The best order of 9 unequal ions in a linear harmonic trap

9 classical particles move on the x axis: 4 of kind A (charge q = 1, trap energy 0.5x²), 2 of kind B (charge q = 6, trap energy 3x²) and 3 of kind C (charge q = 9, trap energy 4.5x²). A pair at distance r adds qq′/r. Find the order in the ground state, and enclose its energy E₀.

Bounds, including the cost of other orders, are rounded outwards (lower ones down, upper ones up), and the closest rival's energy down and its slack up. Percentages come from the printed bounds.

Clusters first. Write each trap energy as kx²/2. The k total 43, so Lagrange's identity bounds the trap energy below by Σ_pairs kk′r²/86, and each pair can be minimized alone.
pair | number | energy | best r | minimum
AA | 6 | (1/86)r² + 1/r | 3.503 | 0.4282
AB | 8 | (3/43)r² + 6/r | 3.503 | 2.5689
AC | 12 | (9/86)r² + 9/r | 3.503 | 3.8534
BB | 1 | (18/43)r² + 36/r | 3.503 | 15.4136
BC | 6 | (27/43)r² + 54/r | 3.503 | 23.1204
CC | 3 | (81/86)r² + 81/r | 3.503 | 34.6806
So E₀ ≥ 327.53. The sum of a triple's three such pair energies has the minimum (certified as below) AAA 1.433 (×4), ABA 5.811 (×12), ACA 8.392 (×18), ABB 21.684 (×4), ACB 30.807 (×24), ACC 44.122 (×12), BCB 67.970 (×3), BCC 89.633 (×6), CCC 116.082 (×1). Each pair lies in 7 triples, and dividing the total by 7 gives E₀ ≥ 348.55. The 126 clusters of 4, divided by 21, give 367.20. The 126 clusters of 5, divided by 35, give 383.32.

In a fixed order each pair energy is convex in x′ − x, so it lies above its tangent at trial positions, a constant force qq′/r². The particles then decouple. With G the net force on one from the others, minimizing kx²/2 − Gx gives E ≥ E_trial − Σ (kx − G)²/(2k) for that whole order. Take AABCCCBAA at −5.23, −4.53, −3.4, −1.72, 0, 1.72, 3.4, 4.53, 5.23. For each later particle, a row gives the distance, the pair energy and the force on that particle.
A₁ | 0.7, 1.4286, 2.041 | 1.83, 3.2787, 1.792 | 3.51, 2.5641, 0.731 | 5.23, 1.7208, 0.329 | 6.95, 1.295, 0.186 | 8.63, 0.6952, 0.081 | 9.76, 0.1025, 0.01 | 10.46, 0.0956, 0.009
A₂ | 1.13, 5.3097, 4.699 | 2.81, 3.2028, 1.14 | 4.53, 1.9868, 0.439 | 6.25, 1.44, 0.23 | 7.93, 0.7566, 0.095 | 9.06, 0.1104, 0.012 | 9.76, 0.1025, 0.01
B₃ | 1.68, 32.1429, 19.133 | 3.4, 15.8824, 4.671 | 5.12, 10.5469, 2.06 | 6.8, 5.2941, 0.779 | 7.93, 0.7566, 0.095 | 8.63, 0.6952, 0.081
C₄ | 1.72, 47.093, 27.38 | 3.44, 23.5465, 6.845 | 5.12, 10.5469, 2.06 | 6.25, 1.44, 0.23 | 6.95, 1.295, 0.186
C₅ | 1.72, 47.093, 27.38 | 3.4, 15.8824, 4.671 | 4.53, 1.9868, 0.439 | 5.23, 1.7208, 0.329
C₆ | 1.68, 32.1429, 19.133 | 2.81, 3.2028, 1.14 | 3.51, 2.5641, 0.731
B₇ | 1.13, 5.3097, 4.699 | 1.83, 3.2787, 1.792
A₈ | 0.7, 1.4286, 2.041
particle | G | kx | slack
A₁ | −5.179 | −5.23 | 0.0013
A₂ | −4.584 | −4.53 | 0.0015
B₃ | −20.328 | −20.4 | 0.00043
C₄ | −15.697 | −15.48 | 0.0026
C₅ | 0 | 0 | 0
C₆ | 15.697 | 15.48 | 0.0026
B₇ | 20.328 | 20.4 | 0.00043
A₈ | 4.584 | 4.53 | 0.0015
A₉ | 5.179 | 5.23 | 0.0013
The rows' pair energies sum to 11.1805 + 12.9088 + 65.3181 + 83.9214 + 66.683 + 37.9098 + 8.5884 + 1.4286, and the trap adds 143.8594. The minimum for AABCCCBAA is therefore in [431.786, 431.798].

trial for AABCCCBAA | lower | upper | gap/E₀
equal spacing 1.3 from −5.2, matched to the equilibrium | 307 | 459 | 35%
equilibrium rounded to 0.1 | 431.29 | 431.85 | 0.13%
equilibrium rounded to 0.01 | 431.786 | 431.798 | 0.0028%
equilibrium rounded to 0.001 | 431.7969186 | 431.7969220 | 7.9×10⁻⁷%
Measured from the final upper bound, the cluster bounds leave 24%, 19%, 15% and 11%.

The closest rival, AAABCCCBA, taken at −5.36, −4.71, −4.15, −3.13, −1.5, 0.21, 1.95, 3.68, 5.02, has the unbalanced forces −0.042, −0.059, 0.148, 0.033, −0.147, 0.159, −0.283, 0.151, −0.001, so it can't go below its energy less its slack, 432.402 − 0.023 = 432.379. Certifying all 636 orders (up to reflection) at their equilibria, in interval arithmetic, took 1.6 s. The table has the lowest 14 and the highest two.
rank | order | spacings | E, at least
1 | AABCCCBAA | 0.69, 1.13, 1.68, 1.72, 1.72, 1.68, 1.13, 0.69 | 431.7969216
2 | AAABCCCBA | 0.65, 0.57, 1.02, 1.63, 1.71, 1.74, 1.74, 1.34 | 432.401
3 | AABCCCABA | 0.69, 1.13, 1.68, 1.72, 1.72, 1.08, 0.96, 1.32 | 432.79
4 | AABACCCBA | 0.69, 1.12, 0.92, 1.05, 1.70, 1.73, 1.74, 1.34 | 433.00
5 | AAACCCBBA | 0.67, 0.59, 1.23, 1.80, 1.70, 1.54, 1.49, 1.32 | 433.19
6 | AABBCCCAA | 0.69, 1.12, 1.44, 1.52, 1.70, 1.84, 1.37, 0.72 | 433.31
7 | AABCCACBA | 0.69, 1.13, 1.67, 1.71, 1.00, 1.01, 1.72, 1.34 | 433.43
8 | AABCACCBA | 0.69, 1.13, 1.66, 1.00, 0.99, 1.72, 1.73, 1.34 | 433.48
9 | AABCCBCAA | 0.69, 1.13, 1.67, 1.71, 1.50, 1.60, 1.36, 0.71 | 433.52
10 | AAACBCCBA | 0.66, 0.58, 1.22, 1.57, 1.49, 1.73, 1.73, 1.34 | 433.77
11 | ABACCCABA | 1.32, 0.96, 1.08, 1.71, 1.71, 1.08, 0.96, 1.32 | 433.79
12 | AABCBCCAA | 0.69, 1.13, 1.66, 1.49, 1.48, 1.83, 1.36, 0.72 | 433.93
13 | AAABCCCAB | 0.65, 0.57, 1.02, 1.63, 1.71, 1.73, 1.11, 1.00 | 433.94
14 | AAACCBCBA | 0.67, 0.59, 1.23, 1.79, 1.48, 1.51, 1.72, 1.33 | 434.02
635 | CBBAAAACC | 1.63, 1.25, 0.69, 0.34, 0.33, 0.35, 0.86, 1.87 | 450.47
636 | CBAAAABCC | 1.60, 0.71, 0.34, 0.33, 0.34, 0.69, 1.43, 1.89 | 450.75
The first equilibrium's energy is at most 431.7969217. So 431.7969216 ≤ E₀ ≤ 431.7969217, and the ground state is AABCCCBAA. Any inequivalent order costs at least 0.60 more, about 0.14% of E₀.